CH₃ torsion in methyl nitrate: the A–E splitting

The CH₃ group of methyl nitrate (SMILES CO[N+](=O)[O-]), with the dihedral O–N–O–C near 0°, turns about its C–O bond. In cm⁻¹, on 2π-periodic functions,

H = −5.54 d²/dφ² + V, V = 803(1 − cos 3φ)/2 + 31(1 − cos 6φ)/2.

V was fitted to MP2/def2-TZVPP energies along a relaxed scan, and F = 5.54 comes from the reduced moment of inertia; the rounded numbers define H.

H mixes the waves exp(imφ) only within a class of m modulo 3. Let E_A and E_E be the lowest levels for m ≡ 0 and m ≡ 1, and bound δ = E_E − E_A. All claims are about this model, not about experiment.

Bounds, including derived ones, are rounded outwards (lower ones down, upper ones up). Widths, ratios and the difference of two Ritz values come from the printed numbers.

With c = cos 3φ, V = 432.5 − 401.5c − 31c² ≥ 0. The positive function exp(bc) has local energy Hψ/ψ = V + 49.86(bc − b²(1 − c²)). At b = 2 that is 233.06 − 301.78c + 168.44c², least at c = 0.896, so by Barta's inequality both levels are at least 97.89.

In plane waves the diagonal is 5.54m² + 417, and m is coupled to m ± 3 by −200.75 and to m ± 6 by −7.75. For E_E keep the 5 waves m = −5, −2, 1, 4, 7, whose diagonal entries are 555.5, 439.16, 422.54, 505.64, 688.46. The lowest eigenvector of this block is about (0.267, 0.566, 0.642, 0.416, 0.153), and gives E_E ≤ 110.9.

Since V ≥ 0 and E_E ≤ 110.9, on the omitted waves H − E_E is at least the diagonal matrix 5.54m² − 110.9, which is 243.66 at m = −8, 443.1 at m = 10, 559.44 at m = −11 and 825.36 at m = 13, and larger beyond. Eliminating them (a Schur complement) therefore takes at most Σₘ H_am H_mb/(5.54m² − 110.9) from the block, as a matrix in a and b. The corners lose 200.75²/243.66 + 7.75²/559.44 = 165.50 at m = −5 and 200.75²/443.1 + 7.75²/825.36 = 91.024 at m = 7; the off-diagonal entries beside them lose 6.39 and 3.51, and the diagonal loses 0.247 at m = −2 and 0.136 at m = 4. With 87.1 subtracted from its diagonal, the lowered block has the positive pivots 302.9, 210.2, 133.2, 92.29, 2.6. So E_E ≥ 87.1.

Keeping more waves of least |m| in each class gives (fewer than 3 do not bound δ, and are left out):

waves | E_A | E_E | δ | width/final δ | time
3 | [−533, 154] | ≤ 157.4 | no bound | – | 5 ms
5 | [94.3, 109.4] | [87.1, 110.9] | [−23, 17] | 270000 | 20 ms
7 | [102.81, 103.50] | [102.6, 103.8] | [−0.9, 1.0] | 13000 | 30 ms
9 | [103.065, 103.086] | [103.059, 103.098] | [−0.027, 0.033] | 400 | 40 ms
11 | [103.07039, 103.07077] | [103.07045, 103.07124] | [−0.0004, 0.0009] | 8.6 | 60 ms
13 | [103.0704636, 103.0704680] | [103.070613, 103.070624] | [0.000145, 0.000161] | 0.11 | 90 ms
15 | [103.070464290, 103.070464325] | [103.070615059, 103.070615152] | [0.00015073, 0.00015087] | 0.00093 | 100 ms
17 | [103.0704642939, 103.0704642942] | [103.0706150708, 103.0706150715] | [0.0001507766, 0.0001507776] | 6.6×10⁻⁶ | 200 ms

With 3 waves the omitted floor, 138.5 at |m| = 5, is not above the rounded upper bound 157.4, so E_E has no Schur bound. Barta's bound misses E_A by 5.2, or 34000 times δ, and the Schur bound overtakes it with 7 waves. The two levels' brackets separate with 13 waves. The difference of two Ritz values is no bound: with 11 waves it is 0.00047. For methyl nitrate the splitting is 4.5201 to 4.5202 MHz, 2.72×10⁻⁵ of the free rotor's value 5.54 cm⁻¹.

Changing one thing at a time:

change | waves | E_A | δ | lower end/0.0001507766
CD₃ (F = 2.95) | 21 | [76.094, 76.095] | [2.969×10⁻⁷, 2.971×10⁻⁷] | 0.00197
CT₃ (F = 2.09) | 25 | [64.364, 64.365] | [3.959×10⁻⁹, 3.960×10⁻⁹] | 2.63×10⁻⁵
cos 6φ term dropped | 15 | [96.822, 96.823] | [0.000193321, 0.000193334] | 1.28
coefficient 803 lowered to 680 | 15 | [95.490, 95.491] | [0.0004719, 0.0004721] | 3.13
coefficient 803 raised to 920 | 17 | [109.79, 109.80] | [5.460×10⁻⁵, 5.462×10⁻⁵] | 0.362

Without the term in cos 6φ H is Mathieu's operator with q = 803/49.86 ≈ 16.1051. The deep-well formula 299.16·√(2/π)·q^(3/4)·exp(−4√q) gives 0.0002049, which is 1.06 times the certified 0.000193321.

Gaps and ratios use the printed bounds unless stated. Intermediate decimals and uncertified values are each rounded from full precision. The final splitting is the row with 17 waves.